A wire network of six cells at flux 1/10 per square

· · 1 · · ·
2 3 3 4 5 5
6 6 · · · ·

Equal digits mark the unit squares of one cell, and thin wires follow the cells' outlines. With f = 1/10 flux quanta per square, bound the lowest eigenvalue λ of (−i d/ds − a)², where a is the vector potential along a wire and junctions are Kirchhoff. In a superconductor, λ sets the Little–Parks shift of Tc.

Bounds are rounded outwards (lower ones down, upper ones up). Percentages come from the printed bounds.

From the picture's lower left corner, the junctions are at A(1, 2), B(2, 2), C(3, 2), D(4, 2), E(0, 1), F(1, 1), G(2, 1), H(3, 1), I(4, 1). A ring of length P whose flux is δ from an integer costs at least (2πδ/P)². Share out each wire's kinetic energy among rings:

cells enclosed | wires | P | flux | level | share | share×level ≥
1 | BC BC′ | 4 | 1/10 | π²/400 | 1/2 | 0.0123
2 | AE AF EF | 4 | 1/10 | π²/400 | 1/4 | 0.0061
5 | DI DI′ | 6 | 1/5 | π²/225 | 1/2 | 0.0219
6 | EF EG FG | 6 | 1/5 | π²/225 | 1/4 | 0.0109
2, 6 | AE AF EG FG | 8 | 3/10 | 9π²/1600 | 1/4 | 0.0138
3, 4 | AB AF BC CD DI FG GH HI | 8 | 3/10 | 9π²/1600 | 1/4 | 0.0138
4, 5 | CD CH DI′ HI | 8 | 3/10 | 9π²/1600 | 1/2 | 0.0277
1, 3, 6 | AB AF BC′ CH EF EG GH | 12 | 1/2 | π²/144 | 1/4 | 0.0171
2, 3, 6 | AB AE BC CH EG GH | 10 | 1/2 | π²/100 | 1/4 | 0.0246
1, 2, 3, 4 | AB AE BC′ CD DI EF FG GH HI | 12 | 1/2 | π²/144 | 1/4 | 0.0171

No wire's shares may exceed 1 in all, and each wire collects share×level from every ring through it. The phase θ is for later.

wire | cells beside it | ℓ | θ = 2πf∫x dy | share used | cost per probability
AB | 3 | 1 | 0 | 1 | 0.0138 + 0.0171 + 0.0246 + 0.0171 = 0.0726
AE | 2 | 2 | 0 | 1 | 0.0061 + 0.0138 + 0.0246 + 0.0171 = 0.0616
AF | 2, 3 | 1 | −π/5 | 1 | 0.0061 + 0.0138 + 0.0138 + 0.0171 = 0.0508
BC | 1, 3 | 1 | 0 | 1 | 0.0123 + 0.0138 + 0.0246 = 0.0507
BC′ | 1 | 3 | −π/5 | 1 | 0.0123 + 0.0171 + 0.0171 = 0.0465
CD | 4 | 1 | 0 | 1 | 0.0138 + 0.0277 + 0.0171 = 0.0586
CH | 3, 4 | 1 | −3π/5 | 1 | 0.0277 + 0.0171 + 0.0246 = 0.0694
DI | 4, 5 | 1 | −4π/5 | 1 | 0.0219 + 0.0138 + 0.0171 = 0.0528
DI′ | 5 | 5 | −6π/5 | 1 | 0.0219 + 0.0277 = 0.0496
EF | 2, 6 | 1 | 0 | 1 | 0.0061 + 0.0109 + 0.0171 + 0.0171 = 0.0512
EG | 6 | 4 | 2π/5 | 1 | 0.0109 + 0.0138 + 0.0171 + 0.0246 = 0.0664
FG | 3, 6 | 1 | 0 | 1 | 0.0109 + 0.0138 + 0.0138 + 0.0171 = 0.0556
GH | 3 | 1 | 0 | 1 | 0.0138 + 0.0171 + 0.0246 + 0.0171 = 0.0726
HI | 4 | 1 | 0 | 1 | 0.0138 + 0.0277 + 0.0171 = 0.0586

The cheapest wire bounds the whole, so λ ≥ 0.0465, set by BC′. From above, London's trial state has constant modulus. If its phase winds (0, 0, 0, 0, 0, 0) times around the cells, its loop currents 2πj obey Kirchhoff's equations, with lengths as resistances and winding − flux as the source:

4j₁ − j₃ = −1/10
4j₂ − j₃ − j₆ = −1/10
−j₁ − j₂ + 6j₃ − j₄ − j₆ = −1/5
−j₃ + 4j₄ − j₅ = −1/10
−j₄ + 6j₅ = −1/5
−j₂ − j₃ + 6j₆ = −1/5

Thus j ≈ (−0.04179, −0.05523, −0.06718, −0.05231, −0.04205, −0.05373), and Σj×(right side) ≈ 0.047525. Times 4π², over the total length 24, this gives λ ≤ 0.07818. The windings (0, 0, 1, 0, 0, 0) give the next-lowest value, 0.1884.

Solving on each wire gives an exact count. The levels below k² number Σ⌊kℓ/π⌋ plus the negative pivots of the Hermitian matrix with diagonal Σ cot kℓ and off-diagonals −Σexp(iθ)/sin kℓ.

Here every kℓ is below π, so only the pivots count.

k | pivots, A to I | count
0.2759 | 8.69, 6.43, 7.88, 5.55, 5.08, 4.24, 3.60, 4.75, 0.0016 | 0
0.276 | 8.69, 6.43, 7.88, 5.54, 5.08, 4.24, 3.59, 4.74, −0.0024 | 1

The count gives 0.076120 ≤ λ ≤ 0.076176. The rings reach 61% of that upper bound, and London's exceeds it by 2.6%.

The three methods at this and other fields:

flux f | rings' bound, best shares | λ | London's bound | windings
1/16 | 0.0200 | 0.0303 to 0.0304 | 0.0306 | (0, 0, 0, 0, 0, 0)
1/10 | 0.0493 | 0.076120 to 0.076176 | 0.0782 | (0, 0, 0, 0, 0, 0)
1/8 | 0.0686 | 0.114 to 0.115 | 0.123 | (0, 0, 0, 0, 0, 0)
3/16 | 0.0793 | 0.171 to 0.172 | 0.192 | (0, 0, 1, 0, 0, 0)
1/4 | 0.108 | 0.218 to 0.219 | 0.237 | (0, 0, 1, 0, 1, 0)
3/8 | 0.0607 | 0.149 to 0.150 | 0.188 | (0, 0, 1, 0, 1, 1)
1/2 | 0.0928 | 0.144 to 0.145 | 0.321 | (0, 1, 1, 0, 1, 1)